A Landau-level droplet of four spin-polarized fermions at L = 26 with second-level Coulomb repulsion: bounds from smaller clusters

Four spin-polarized fermions in the plane are restricted to one Landau level, with orbitals of angular momentum 0, 1, 2, … and total angular momentum L = 26, which leaves 108 states. A pair of relative angular momentum m (odd) has the energy V_m = [(2m − 1)!!/(2m)!!] (8m − 3)(8m − 11)/[16(2m − 1)(2m − 3)], which is 1/r in the n = 1 level, scaled. Bound the least interaction energy E.

Bounds are rounded outwards (lower ones down, upper ones up), the certificate's constant down, and the first term of each S(x) up. Gaps come from the printed numbers.

The energy is Σ V_m n_m, where n_m ≥ 0 is the mean number of pairs with that m, so conditions on the n_m bound it from below. The m of the 6 pairs sum to 4/2 times the part of L that isn't in the centre of mass, so Σ m n_m ≤ 4·26/2 = 52, a mean m ≤ 26/3. The optimum, on the convex hull of V_m, is n₇ = 1 and n₉ = 5, with V₇ ≈ 0.21835 and V₉ ≈ 0.19133, so E ≥ 1·0.21835 + 5·0.19133 → 1.175.

The guiding-centre structure factor at wave number √x is a mean square. Averaged over directions, that says S(x) = 2 exp(x/2) + Σ n_m L_m(x) ≥ 0, with Laguerre's L_m. With the first term rounded up, that optimum has S(0.4) ≈ 2.45 + 1·(−0.458) + 5·(−0.492) ≈ −0.5. Imposing it at 19 points up to x = 5 gives 1.221, at n₅ ≈ 0.0384, n₇ ≈ 4.70 and n₁₅ ≈ 1.26 (rounded afterwards). The rounded certificate is V_m ≥ 0.36008 − 0.0124 m + 0.12 L_m(0.4) for m = 1, 3, …, 25, so E ≥ 6·0.36008 − 0.0124·52 − 0.12·2.45 ≥ 1.221.

Clusters give another bound. Let e_k(M) be the least energy of k particles with angular momentum M. Any k of the four have the same energy per pair as the whole, and a mean internal M ≤ 26(k − 1)/3, so the lower convex hull of e_k over all M ≤ 26 bounds that energy. Only M near the mean are listed, but the hull also takes in the others, bounded by diagonalization or by the hull for k − 1.
k = 3, mean M ≤ 52/3: for M = 13 to 22, e₃ ≥ 0.7437, 0.7316, 0.6518, 0.6518, 0.6419, 0.5885, 0.5885, 0.5809, 0.5409, 0.5409. The hull rests on M = 15 and 18, so E ≥ (6/3)·[(2/9)·0.6518 + (7/9)·0.5885] ≥ 1.205.

From above, the best single configuration, in the orbitals 5, 6, 7, 8, has n₁, n₃, …, n₁₅ ≈ 0.55, 0.70, 0.74, 0.75, 0.78, 1.06, 1.02, 0.39 and, from all its unrounded n_m, E ≤ 1.417. Diagonalization gives 0.003, 0.29, 1.56, 1.46, 0.85, 0.56, 0.48, 0.39 and E ≤ 1.281.
bound | largest matrix | E ≥ | gap/1.281 | time
pairs | 1 | 1.175 | 8.3% | –
pairs and S(x) | 1 | 1.221 | 4.7% | 3 ms
k = 3 | 40 | 1.205 | 5.9% | 10 ms

For L = 23 to 28, the best of these methods, rerun at each L, put E in [1.303, 1.414], [1.272, 1.389], [1.246, 1.370], [1.221, 1.281], [1.198, 1.281], [1.174, 1.263].